Ising model on the rectangular lattice, with J₁, J₂, J₄, J₅, J₇ and J₇′

The infinite rectangular lattice consists of the integer points (x, y), with metric R² = x² + 2y². Each site has a spin σ = ±1, and H = Σ J σᵢσⱼ, counting each pair once, with couplings labelled by symmetry class.

class | R² | example | pairs per site
1 | 1 | (0,0) to (1,0) | 1
2 | 2 | (0,0) to (0,1) | 1
4 | 4 | (0,0) to (2,0) | 1
5 | 6 | (0,0) to (2,1) | 2
7 | 9 | (0,0) to (1,2) | 2
7′ | 9 | (0,0) to (3,0) | 1

Bound the ground-state energy per site, E₀, for (J₁, J₂, J₄, J₅, J₇, J₇′) = (−5, 1, 2, −1, −1, 1), (3, −1, 1, 1, 1, −1), (20, −12, 9, −5, −12, −20) and (3, 1, 1, 1, −1, −1).

With spatial averages C = ⟨σᵢσⱼ⟩, the energy per site is E = J₁C₁ + J₂C₂ + J₄C₄ + 2J₅C₅ + 2J₇C₇ + J₇′C₇′. An inequality that holds in every state of a small cluster can be averaged over all the cluster's symmetry images. That makes it a linear constraint on these moments in any configuration, periodic or not. Below, a, b, c, … are the values on a cluster's sites, in order, and brackets give the classes of their pairs. Each step adds a constraint that the last optimum violates, and minimizes E again. The steps were picked from a wider search, with the final certificate known.

For (−5, 1, 2, −1, −1, 1), E = −5C₁ + C₂ + 2C₄ − 2C₅ − 2C₇ + C₇′. Term by term, E ≥ −13 at the moments (C₁, C₂, C₄, C₅, C₇, C₇′) = (1, −1, −1, 1, 1, −1).
On the straight row a (0,0), b (1,0), c (2,0) [ab, bc in class 1; ac in 4], ⟨(a−b+c)²⟩ = 3 − 4C₁ + 2C₄ ≥ 1, as the sum is odd, so L₁ = 1 − 2C₁ + C₄ ≥ 0. It was −2 at the last optimum; now linear programming gives E ≥ −9 at (1, −1, 1, 1, 1, −1).
On the right triangle a (0,0), b (2,0), c (0,1) [ac in 2; ab in 4; bc in 5], (a−b+c)² ≥ 1 gives L₂ = 1 + C₂ − C₄ − C₅ ≥ 0. It was −2; now E ≥ −8 at (0, −1, −1, 1, 1, −1).
On (0,0), (2,0), (1,2) [ab in 4; ac, bc in 7], (a+b−c)² ≥ 1 gives L₃ = 1 + C₄ − 2C₇ ≥ 0. It was −2; now E ≥ −7 at (1, 1, 1, 1, 1, −1).
On (0,0), (1,0), (3,0) [ab in 1; bc in 4; ac in 7′], (a−b+c)² ≥ 1 gives L₄ = 1 − C₁ − C₄ + C₇′ ≥ 0. It was −2; now E ≥ −19/3 at (1/3, −1/3, −1/3, 1, 1/3, −1).
On a (1,0), b (2,2), c (0,1), d (−2,0) [bc, cd in 5; ab in 7; da in 7′], one of a = b, b = c, c = d, d ≠ a must fail. Their failure rates obey (1 − C₇)/2 + 2(1 − C₅)/2 + (1 + C₇′)/2 ≥ 1, or L₅ = 2 − 2C₅ − C₇ + C₇′ ≥ 0. It was −4/3; now E ≥ −17/3 at (1/3, −1, −1/3, 1/3, 1/3, −1).
The certificate is E + 17/3 = (29/12)L₁ + L₂ + (3/4)L₃ + (1/6)L₄ + (1/2)L₅ + (1/3)(1 + C₇′), in which no term is negative. From above, a search of periodic cells suggests σ = −1 only where x + 3y ≡ 0, 1, 2 mod 6 (6-site cell). Per cell 2 of 6, 6 of 6, 4 of 6, 4 of 12, 4 of 12 and 6 of 6 pairs are antiparallel, which matches the optimum, so E₀ = −17/3.
Relative to the ordering energy (a uniformly random configuration’s energy minus this one’s), 17/3, the gap went 129%, 59%, 41%, 24%, 12%, 0, and dropping one constraint reopens it to 76% (L₁), 24% (L₂), 13% (L₃), 5.9% (L₄) or 12% (L₅). For general couplings the multipliers are (3J₂ + 4J₄ + 4J₇ − 4J₁ − 2J₅)/12 on L₁, J₂ on L₂, (J₂ + 2J₅ − 4J₇)/4 on L₃, (2J₅ − 2J₁ − 3J₂ − 4J₄ − 4J₇)/6 on L₄, (−J₂ − 2J₅)/2 on L₅ and (J₁ + 3J₂ + 2J₄ + 2J₅ + 2J₇ + 3J₇′)/3 on (1 + C₇′). Varying J₇′ alone, the proof holds for J₇′ ≥ 2/3. Below 2/3 the structure is beaten by σ = +1 everywhere, with moments (1, 1, 1, 1, 1, 1).

For (3, −1, 1, 1, 1, −1), E = 3C₁ − C₂ + C₄ + 2C₅ + 2C₇ − C₇′. With L₁ to L₅, E ≥ −10 at (−1, 1, −1, −1, −1, 1).
On the sites of L₃, (a+b+c)² ≥ 1 gives L₆ = 1 + C₄ + 2C₇ ≥ 0. It was −2; now E ≥ −8 at (−1, 1, −1, −1, 0, 1).
On the sites of L₁, (a+b+c)² ≥ 1 gives L₇ = 1 + 2C₁ + C₄ ≥ 0. It was −2, but (−1, 1, 1, −1, −1, 1) still reaches −8.
On the sites of L₂, (b+c−a)² ≥ 1 gives L₈ = 1 − C₂ − C₄ + C₅ ≥ 0. It was −2; now E ≥ −6 at (−1, −1, 1, −1, −1, 1).
On the sites of L₄, (a+b−c)² ≥ 1 gives L₉ = 1 + C₁ − C₄ − C₇′ ≥ 0. It was −2; now E ≥ −16/3 at (−1/3, 1/3, −1/3, −1, −1/3, 1).
On a (1,0), b (−2,0), c (0,1), d (2,0) [da in 1; bc, cd in 5; ab in 7′], one of a = b, b ≠ c, c ≠ d, d ≠ a must fail. Their failure rates obey (1 − C₇′)/2 + 2(1 + C₅)/2 + (1 + C₁)/2 ≥ 1, or L₁₀ = 2 + C₁ + 2C₅ − C₇′ ≥ 0. It was −4/3; now E ≥ −14/3 at (−1/3, 1, −1/3, −1/3, −1/3, 1).
The certificate is E + 14/3 = L₆ + (7/6)L₇ + L₈ + (1/6)L₉ + (1/2)L₁₀ + (1/3)(1 − C₇′). Take σ = −1 only where x ≡ 0 mod 3 (3-site cell). Per cell 2 of 3, 0 of 3, 2 of 3, 4 of 6, 4 of 6 and 0 of 3 pairs are antiparallel, which matches the optimum, so E₀ = −14/3.
Relative to the ordering energy, 14/3, the gap went 114%, 71%, 71%, 29%, 14%, 0, and dropping one constraint reopens it to 29% (L₆), 29% (L₇), 29% (L₈), 7.1% (L₉) or 14% (L₁₀). For general couplings the multipliers are J₇ on L₆, (2J₁ − 3J₂ + 2J₄ − 2J₅ − 2J₇)/6 on L₇, −J₂ on L₈, (2J₁ + 3J₂ − 4J₄ − 2J₅ + 4J₇)/6 on L₉, (J₂ + 2J₅)/2 on L₁₀ and (2J₄ − J₁ − 3J₂ − 2J₅ − 2J₇ − 3J₇′)/3 on (1 − C₇′). Varying J₄ alone, the proof holds for 1/2 ≤ J₄ ≤ 5/4. Below 1/2 the structure is beaten by σ = −1 only where x + y ≡ 0 mod 2 (2-site cell), with moments (−1, −1, 1, −1, −1, −1).

For (20, −12, 9, −5, −12, −20), E = 20C₁ − 12C₂ + 9C₄ − 10C₅ − 24C₇ − 20C₇′. With L₁ to L₁₀, E ≥ −179/3 at (−1/3, 1, −1/3, 1, 1/3, 1).
On the sites of L₂, (a+b−c)² ≥ 1 gives L₁₁ = 1 − C₂ + C₄ − C₅ ≥ 0. It was −4/3; now E ≥ −139/3 at (−1/3, 1, −1/3, −1/3, 1/3, 1).
On a (−2,0), b (1,0), c (0,2), d (0,1) [cd in 2; da in 5; bc in 7; ab in 7′], one of a = b, b = c, c = d, d ≠ a must fail. Their failure rates obey (1 − C₇′)/2 + (1 − C₇)/2 + (1 − C₂)/2 + (1 + C₅)/2 ≥ 1, or L₁₂ = 2 − C₂ + C₅ − C₇ − C₇′ ≥ 0. It was −2/3; now E ≥ −137/3 at (−1/3, 2/3, −1/3, 0, 1/3, 1).
On a (1,−1), b (0,0), c (1,0), d (2,0), e (0,1), f (2,1) [bc, cd in 1; ac, be, df in 2; ab, ad, ce, cf in a further class 3, with R² = 3; bd, ef in 4; bf, de in 5; ae, af in 7], ⟨(a+2b+c+2d−2e−2f)²⟩ = 18 + 8C₁ − 14C₂ + 16C₄ − 16C₅ − 8C₇, so L₁₃ = 9 + 4C₁ − 7C₂ + 8C₄ − 8C₅ − 4C₇ ≥ 0. It was −1; now E ≥ −221/5 at (−1/3, 3/5, −1/3, −1/15, 1/3, 1).
On a (−1,0), b (0,0), c (1,0), d (2,0), e (0,1), f (2,1), add these lines, whose means follow the arrows:
  bc + cd → 2C₁
  −(be + df) → −2C₂
  bd + ef → 2C₄
  −bf − 3de → −4C₅
  −2ad → −2C₇′
  2ae − (ce + cf) → 0, in class 3
Over 2⁶ states the least sum is −4, so L₁₄ = 2 + C₁ − C₂ + C₄ − 2C₅ − C₇′ ≥ 0. It was −2/15; now E ≥ −521/12 at (−3/8, 2/3, −1/4, −1/12, 3/8, 7/8).
On the parallelogram a (1,0), b (1,1), c (0,−1), d (0,0) [da in 1; ab, cd in 2; bc in 7], one of a = b, b = c, c = d, d ≠ a must fail. Their failure rates obey 2(1 − C₂)/2 + (1 − C₇)/2 + (1 + C₁)/2 ≥ 1, or L₁₅ = 2 + C₁ − 2C₂ − C₇ ≥ 0. It was −1/12; now E ≥ −477/11 at (−4/11, 7/11, −3/11, −1/11, 4/11, 10/11).
On a (0,0), b (1,0), c (2,0), d (0,1), e (1,1), f (2,1), g (1,2), add:
  ab + bc + de + ef → 4C₁
  −2(ad + be + cf) → −6C₂
  2(ac + df) → 4C₄
  −2(af + cd) → −4C₅
  −2(ag + cg) → −4C₇
  2(dg + fg) − (ae + bd + bf + ce) → 0, in class 3
Over 2⁷ states the least sum is −6, so L₁₆ = 3 + 2C₁ − 3C₂ + 2C₄ − 2C₅ − 2C₇ ≥ 0. It was −8/11; now E ≥ −125/3 at (−1/3, 1/3, −1/3, 0, 1/3, 1).
The certificate is E + 125/3 = (17/2)L₃ + (7/6)L₇ + (55/6)L₉ + (3/2)L₁₄ + (7/2)L₁₆ + (28/3)(1 − C₇′). Take σ = +1 only where 2x − y ≡ 0, 1 mod 6 (6-site cell). Per cell 4 of 6, 2 of 6, 4 of 6, 6 of 12, 4 of 12 and 0 of 6 pairs are antiparallel, which matches the optimum, so E₀ = −125/3.
Relative to the ordering energy, 125/3, the gap went 43%, 11%, 9.6%, 6.1%, 4.2%, 4.1%, 0, and dropping one constraint reopens it to 27% (L₃), 2.2% (L₇), 36% (L₉), 1.9% (L₁₄) or 4.1% (L₁₆). As C₂ = 1/3 + (1/2)L₃ + (1/6)L₇ + (1/6)L₉ + (1/2)L₁₄ − (1/2)L₁₆ − (2/3)(1 − C₇′), any configuration within ε of E₀ has 1/3 − (1/7)ε ≤ C₂ ≤ 1/3 + (1/3)ε.

For (3, 1, 1, 1, −1, −1), E = 3C₁ + C₂ + C₄ + 2C₅ − 2C₇ − C₇′. With L₁ to L₁₆, E ≥ −6 at (−1, −1, 1, −1, 1, −1).
On a (1,0), b (0,2), c (2,1), d (0,0) [da in 1; bc, cd in 5; ab in 7], one of a = b, b ≠ c, c ≠ d, d ≠ a must fail. Their failure rates obey (1 − C₇)/2 + 2(1 + C₅)/2 + (1 + C₁)/2 ≥ 1, or L₁₇ = 2 + C₁ + 2C₅ − C₇ ≥ 0. It was −2; now E ≥ −5 at (−1/2, −1, 0, −1/2, 1/2, 1/2).
On the sites of L₂, (a+b+c)² ≥ 1 gives L₁₈ = 1 + C₂ + C₄ + C₅ ≥ 0. It was −1/2; now E ≥ −14/3 at (−2/3, −1, 1/3, −1/3, 2/3, 0).
On a (1,0), b (0,2), c (0,1), d (0,0) [da in 1; bc, cd in 2; ab in 7], one of a = b, b ≠ c, c ≠ d, d ≠ a must fail. Their failure rates obey (1 − C₇)/2 + 2(1 + C₂)/2 + (1 + C₁)/2 ≥ 1, or L₁₉ = 2 + C₁ + 2C₂ − C₇ ≥ 0. It was −4/3; now E ≥ −9/2 at (−1/2, −1/2, 0, −1/2, 1/2, 1/2).
On (0,0), (2,1), (0,2) [ab, bc in 5; ac in a further class 6, with R² = 8], (a+b+c)² ≥ 1 gives 1 + 2C₅ + C₆ ≥ 0. On a (0,0), b (1,0), c (2,0), d (0,1), e (1,2) [ab, bc in 1; ad in 2; bd, de in 3; ac in 4; cd in 5; be in 6; ae, ce in 7], ⟨(a+b+c+d−e)²⟩ = 5 + 4C₁ + 2C₂ + 2C₄ + 2C₅ − 4C₇ − 2C₆ ≥ 1, so 2 + 2C₁ + C₂ + C₄ + C₅ − 2C₇ − C₆ ≥ 0. Adding these two cancels C₆ and leaves L₂₀ = 3 + 2C₁ + C₂ + C₄ + 3C₅ − 2C₇ ≥ 0. It was −1; now E ≥ −4 at (−2/5, −3/5, −1/5, −1/5, 2/5, 4/5).
On the sites of L₁₆, add:
  2(ab + bc) → 4C₁
  2(be + eg) + ad + cf → 6C₂
  2ac → 2C₄
  af + cd → 2C₅
  −2(ag + cg) → −4C₇
  bd + bf − (dg + fg) → 0, in class 3
Over 2⁷ states the least sum is −6, so L₂₁ = 3 + 2C₁ + 3C₂ + C₄ + C₅ − 2C₇ ≥ 0. It was −4/5, but (−1/3, −1/3, −1/3, −1/3, 1/3, 1) still reaches −4.
On a (0,0), b (1,0), c (2,0), d (−1,1), e (0,1) [ab, bc, de in 1; ae in 2; ad, be in 3; ac in 4; bd, ce in 5; cd in a further class 8, with R² = 11], ⟨(a+b+c+d+e)²⟩ = 5 + 6C₁ + 2C₂ + 2C₄ + 4C₅ + 4C₃ + 2C₈ ≥ 1, so 2 + 3C₁ + C₂ + C₄ + 2C₅ + 2C₃ + C₈ ≥ 0. On a (0,0), b (2,0), c (0,1), d (3,1), e (1,2) [ac in 2; bd, ce in 3; ab in 4; bc, de in 5; ae, be in 7; cd in 7′; ad in 8], ⟨(a+b+c−d−e)²⟩ = 5 + 2C₂ + 2C₄ + 4C₅ − 4C₇ − 2C₇′ − 4C₃ − 2C₈ ≥ 1, so 2 + C₂ + C₄ + 2C₅ − 2C₇ − C₇′ − 2C₃ − C₈ ≥ 0. Adding these two cancels C₃ and C₈ and leaves L₂₂ = 4 + 3C₁ + 2C₂ + 2C₄ + 4C₅ − 2C₇ − C₇′ ≥ 0. It was −4/3; now E ≥ −18/5 at (−3/5, −1/5, 1/5, −1/5, 3/5, 1/5).
The certificate is E + 18/5 = (2/5)L₃ + (2/5)L₇ + (7/10)L₉ + (1/4)L₂₀ + (1/20)L₂₁ + (3/10)L₂₂. Take σ = −1 only where 2x − y ≡ 0, 1, 3, 4, 7 mod 10 (10-site cell). Per cell 8 of 10, 6 of 10, 4 of 10, 12 of 20, 4 of 20 and 4 of 10 pairs are antiparallel, which matches the optimum, so E₀ = −18/5.
Relative to the ordering energy, 18/5, the gap went 67%, 39%, 30%, 25%, 11%, 11%, 0, and dropping one constraint reopens it to 11% (L₃), 11% (L₇), 39% (L₉), 2.8% (L₂₀), 0.69% (L₂₁) or 11% (L₂₂). The simpler choice of σ = −1 only where 2x − y ≡ 0, 1, 2 mod 6 (6-site cell) has moments (−1/3, 1/3, −1/3, −1/3, 1/3, 1), so the certificate's nonzero terms are L₂₀ = 2/3 and L₂₁ = 2, and it lies (1/4)·(2/3) + (1/20)·2 = 4/15 above the lower bound.

The searches whose results were kept took 1 s.